CH₃ torsion in ethylphosphine: the A–E splitting

The CH₃ group of ethylphosphine (SMILES CCP), with the dihedral C–C–P–(lone pair) near 60°, turns about its C–C bond. In cm⁻¹, on 2π-periodic functions,

H = −5.91 d²/dφ² + V, V = 1043(1 − cos 3φ)/2 + 2(1 − cos 6φ)/2.

V was fitted to MP2/def2-TZVP energies along a relaxed scan, and F = 5.91 comes from the reduced moment of inertia; the rounded numbers define H.

H mixes the waves exp(imφ) only within a class of m modulo 3. Let E_A and E_E be the lowest levels for m ≡ 0 and m ≡ 1, and bound δ = E_E − E_A. All claims are about this model, not about experiment.

Bounds, including derived ones, are rounded outwards (lower ones down, upper ones up). Widths, ratios and the difference of two Ritz values come from the printed numbers.

With c = cos 3φ, V = 523.5 − 521.5c − 2c² ≥ 0. The positive function exp(bc) has local energy Hψ/ψ = V + 53.19(bc − b²(1 − c²)). At b = 2.1 that is 288.9321 − 409.801c + 232.5679c², least at c = 0.881, so by Barta's inequality both levels are at least 108.40.

In plane waves the diagonal is 5.91m² + 522.5, and m is coupled to m ± 3 by −260.75 and to m ± 6 by −0.5. For E_E keep the 5 waves m = −5, −2, 1, 4, 7, whose diagonal entries are 670.25, 546.14, 528.41, 617.06, 812.09. The lowest eigenvector of this block is about (0.269, 0.562, 0.637, 0.424, 0.161), and gives E_E ≤ 125.0.

Since V ≥ 0 and E_E ≤ 125, on the omitted waves H − E_E is at least the diagonal matrix 5.91m² − 125, which is 253.24 at m = −8, 466 at m = 10, 590.11 at m = −11 and 873.79 at m = 13, and larger beyond. Eliminating them (a Schur complement) therefore takes at most Σₘ H_am H_mb/(5.91m² − 125) from the block, as a matrix in a and b. The corners lose 260.75²/253.24 + 0.5²/590.11 = 268.48 at m = −5 and 260.75²/466 + 0.5²/873.79 = 145.90 at m = 7; the off-diagonal entries beside them lose 0.515 and 0.280, and the diagonal loses 0.000987 at m = −2 and 0.000536 at m = 4. With 85.2 subtracted from its diagonal, the lowered block has the positive pivots 316.6, 245.3, 165.2, 118.5, 2.7. So E_E ≥ 85.2.

Keeping more waves of least |m| in each class gives (fewer than 3 do not bound δ, and are left out):

waves | E_A | E_E | δ | width/final δ | time
3 | [−1520, 180] | ≤ 183.6 | no bound | – | 6 ms
5 | [99.5, 123.2] | [85.2, 125.0] | [−38, 26] | 1400000 | 20 ms
7 | [114.2, 115.4] | [113.9, 115.6] | [−1.5, 1.4] | 64000 | 20 ms
9 | [114.711, 114.741] | [114.702, 114.757] | [−0.039, 0.046] | 1900 | 50 ms
11 | [114.71989, 114.72037] | [114.7197, 114.7209] | [−0.0007, 0.0011] | 40 | 70 ms
13 | [114.7199941, 114.7199987] | [114.720037, 114.720050] | [3.8×10⁻⁵, 5.6×10⁻⁵] | 0.40 | 90 ms
15 | [114.719994883, 114.719994911] | [114.720039924, 114.720040007] | [4.501×10⁻⁵, 4.513×10⁻⁵] | 0.0027 | 100 ms
17 | [114.71999488717, 114.71999488729] | [114.72003993636, 114.72003993673] | [4.504907×10⁻⁵, 4.504956×10⁻⁵] | 1.1×10⁻⁵ | 100 ms

With 3 waves the omitted floor, 147.75 at |m| = 5, is not above the rounded upper bound 183.6, so E_E has no Schur bound. Barta's bound misses E_A by 6.3, or 140000 times δ, and the Schur bound overtakes it with 7 waves. The two levels' brackets separate with 13 waves. The difference of two Ritz values is no bound: with 11 waves it is 0.00053. For ethylphosphine the splitting is 1.3505 to 1.3506 MHz, 7.62×10⁻⁶ of the free rotor's value 5.91 cm⁻¹.

Changing one thing at a time:

change | waves | E_A | δ | lower end/4.504907×10⁻⁵
CD₃ (F = 3.25) | 21 | [85.757, 85.758] | [8.142×10⁻⁸, 8.143×10⁻⁸] | 0.00181
CT₃ (F = 2.35) | 25 | [73.170, 73.171] | [1.122×10⁻⁹, 1.123×10⁻⁹] | 2.49×10⁻⁵
cos 6φ term dropped | 17 | [114.34, 114.35] | [4.57016×10⁻⁵, 4.57021×10⁻⁵] | 1.01
coefficient 1043 lowered to 890 | 17 | [105.75, 105.76] | [0.0001535, 0.0001536] | 3.41
coefficient 1043 raised to 1200 | 19 | [123.25, 123.26] | [1.388×10⁻⁵, 1.389×10⁻⁵] | 0.308

Without the term in cos 6φ H is Mathieu's operator with q = 1043/53.19 ≈ 19.6089. The deep-well formula 319.14·√(2/π)·q^(3/4)·exp(−4√q) gives 4.816×10⁻⁵, which is 1.05 times the certified 4.57016×10⁻⁵.

Gaps and ratios use the printed bounds unless stated. Intermediate decimals and uncertified values are each rounded from full precision. The final splitting is the row with 17 waves.